Lowest level of a polyomino of 13 squares with repulsive and attractive walls

· A · · · ·
· B C D E F
· G · H I J
K L · · M ·

In the union of these 13 unit squares, a particle has the energy ∫|∇ψ|² + ∮αψ², so that ∂ψ/∂n + αψ = 0 on the boundary. Here α = −0.5 along the right of GL, the bottom of M and the bottom of J; and α = 5 on every other wall. Bound the lowest eigenvalue λ, in the continuum, and decide its sign. Which shared edges matter most to the lower bound?

Bounds are rounded outwards (lower ones down, upper ones up). Gaps and losses come from the printed numbers.

A constant ψ gives λ ≤ (5×20 − 0.5×4)/13 = 98/13. Along a straight run of squares, the energy per unit probability is at least the lowest level of an interval with the same length and end coefficients.

direction | runs | length | α at the ends | level ≥
along x | A, M | 1 | 5, 5 | 5.218
along x | BCDEF | 5 | 5, 5 | 0.338
along x | G | 1 | −0.5, 5 | 0.774
along x | HIJ | 3 | 5, 5 | 0.856
along x | KL | 2 | −0.5, 5 | −0.064
along y | ABGL | 4 | 5, 5 | 0.510
along y | C, K | 1 | 5, 5 | 5.218
along y | DH | 2 | 5, 5 | 1.726
along y | EIM | 3 | −0.5, 5 | −0.199
along y | FJ | 2 | −0.5, 5 | −0.064

No square's two runs are cheaper than E's, so slicing gives λ ≥ 0.139.

From above, try a piecewise bilinear ψ with these corner values:

 ·  0  0  ·  ·  ·  ·
 ·  0  0  2  4  5  1
 · −1 −1  4 19 20  4
 0 −1 −4  1  6 11  6
 0  0 −1  ·  0 −2  ·

Summed over A to M, ∫|∇ψ|² = (0 + 6 + 84 + 1036 + 1356 + 1230 + 36 + 1084 + 796 + 856 + 4 + 52 + 604)/6 = 3572/3 and ∫ψ² = (0 + 12 + 96 + 2368 + 5862 + 2604 + 126 + 2542 + 7450 + 4180 + 4 + 106 + 796)/36 = 13073/18. The integral of ψ² is 269/3 where α = −0.5 and 443/3 where α = 5. So λ ≤ 1995/769 ≤ 2.595.

Hersch's method gives each shared edge its own number p, and adds p∫ψ² over that edge to the energy on one side and −p∫ψ² on the other, which changes nothing in total. Each square then separates into intervals with these Robin coefficients at their ends (α at walls), and λ is at least the lowest square's level. The table gives each interval's two coefficients and its ground state, with rounded constants and coordinates measured within the square, and adds up the exact levels, each rounded down.

square | x ends: ground state | y ends: ground state | level ≥
A | (5, 5): sin(2.28x + 0.43) | (−1.88, 5): sinh(1.84(1−y) + 0.39) | 5.218 − 3.372 = 1.846
B | (5, 1.53): sin(1.89x + 0.36) | (−1.35, 1.88): sinh(1.32(1−y) + 0.87) | 3.571 − 1.733 = 1.838
C | (−1.53, −1.05): cosh(1.84(1−x) − 0.65) | (5, 5): sin(2.28y + 0.43) | −3.388 + 5.218 = 1.830
D | (1.05, −0.52): sinh(0.117x + 0.11) | (0.07, 5): sin(1.36(1−y) + 0.27) | −0.014 + 1.842 = 1.828
E | (0.52, 0.37): cos(0.907x − 0.52) | (−0.39, 5): sin(1.00(1−y) + 0.20) | 0.823 + 1.003 = 1.826
F | (−0.37, 5): sin(1.02(1−x) + 0.20) | (−0.49, 5): sin(0.892(1−y) + 0.18) | 1.044 + 0.795 = 1.839
G | (5, −0.5): sin(0.880x + 0.17) | (0.11, 1.35): cos(1.03y − 0.11) | 0.774 + 1.054 = 1.828
H | (5, −0.74): sin(0.479x + 0.095) | (5, −0.07): sin(1.27y + 0.25) | 0.229 + 1.606 = 1.835
I | (0.74, −0.23): cos(0.538x − 0.94) | (1.68, 0.39): cos(1.24y − 0.94) | 0.289 + 1.537 = 1.826
J | (0.23, 5): sin(1.45(1−x) + 0.28) | (−0.5, 0.49): cosh(0.506(1−y) + 2.1) | 2.093 − 0.256 = 1.837
K | (5, −1.88): sinh(1.84x + 0.39) | (5, 5): sin(2.28y + 0.43) | −3.372 + 5.218 = 1.846
L | (1.88, −0.5): sin(0.547x + 0.28) | (5, −0.11): sin(1.24y + 0.24) | 0.299 + 1.535 = 1.834
M | (5, 5): sin(2.28x + 0.43) | (−0.5, −1.68): cosh(1.84y − 0.28) | 5.218 − 3.372 = 1.846

Hence λ ≥ 1.826, set by E and I. Subdividing tightens this. Each row below uses the optimal p on its grid for the lower bound, and Rayleigh–Ritz with piecewise biquadratic functions for the upper one. The best trial state's kinetic energy is 1.80. Graded parts grow as 1:3:5:… from both ends.

parts per side | numbers p | functions | lower | upper | gap/kinetic energy | time
1 | 14 | 77 | 1.832 | 2.019 | 10% | 8 ms
2 equal | 80 | 257 | 1.881 | 1.985 | 5.8% | 10 ms
4 graded | 368 | 929 | 1.936 | 1.965 | 1.6% | 30 ms
8 graded | 1568 | 3521 | 1.9538 | 1.9614 | 0.42% | 0.1 s
16 graded | 6464 | 13697 | 1.9588 | 1.9609 | 0.12% | 0.6 s

The attraction is too weak to pull λ below zero, which slicing is the first to prove.

The undivided squares give 1.832 with optimal p. Here one edge at a time is held at p = 0, a plain Neumann cut, and the others are re-optimized.

edge | size of its best p | λ ≥ | loss
B–G | 1.35 | 1.178 | 0.654
I–M | 1.69 | 1.414 | 0.418
K–L | 1.88 | 1.469 | 0.363
B–C | 1.53 | 1.614 | 0.218
H–I | 0.74 | 1.705 | 0.127
G–L | 0.11 | 1.733 | 0.099
I–J | 0.23 | 1.739 | 0.093
E–I | 0.39 | 1.762 | 0.070
C–D | 1.06 | 1.774 | 0.058
D–E | 0.52 | 1.788 | 0.044
F–J | 0.49 | 1.789 | 0.043
A–B | 1.88 | 1.798 | 0.034
E–F | 0.37 | 1.813 | 0.019
D–H | 0.07 | 1.831 | 0.001

The largest p, 1.88 at A–B (tied with one other), isn't the most needed: its two squares hold 3.3% of the best trial state, and those of B–G hold 26%.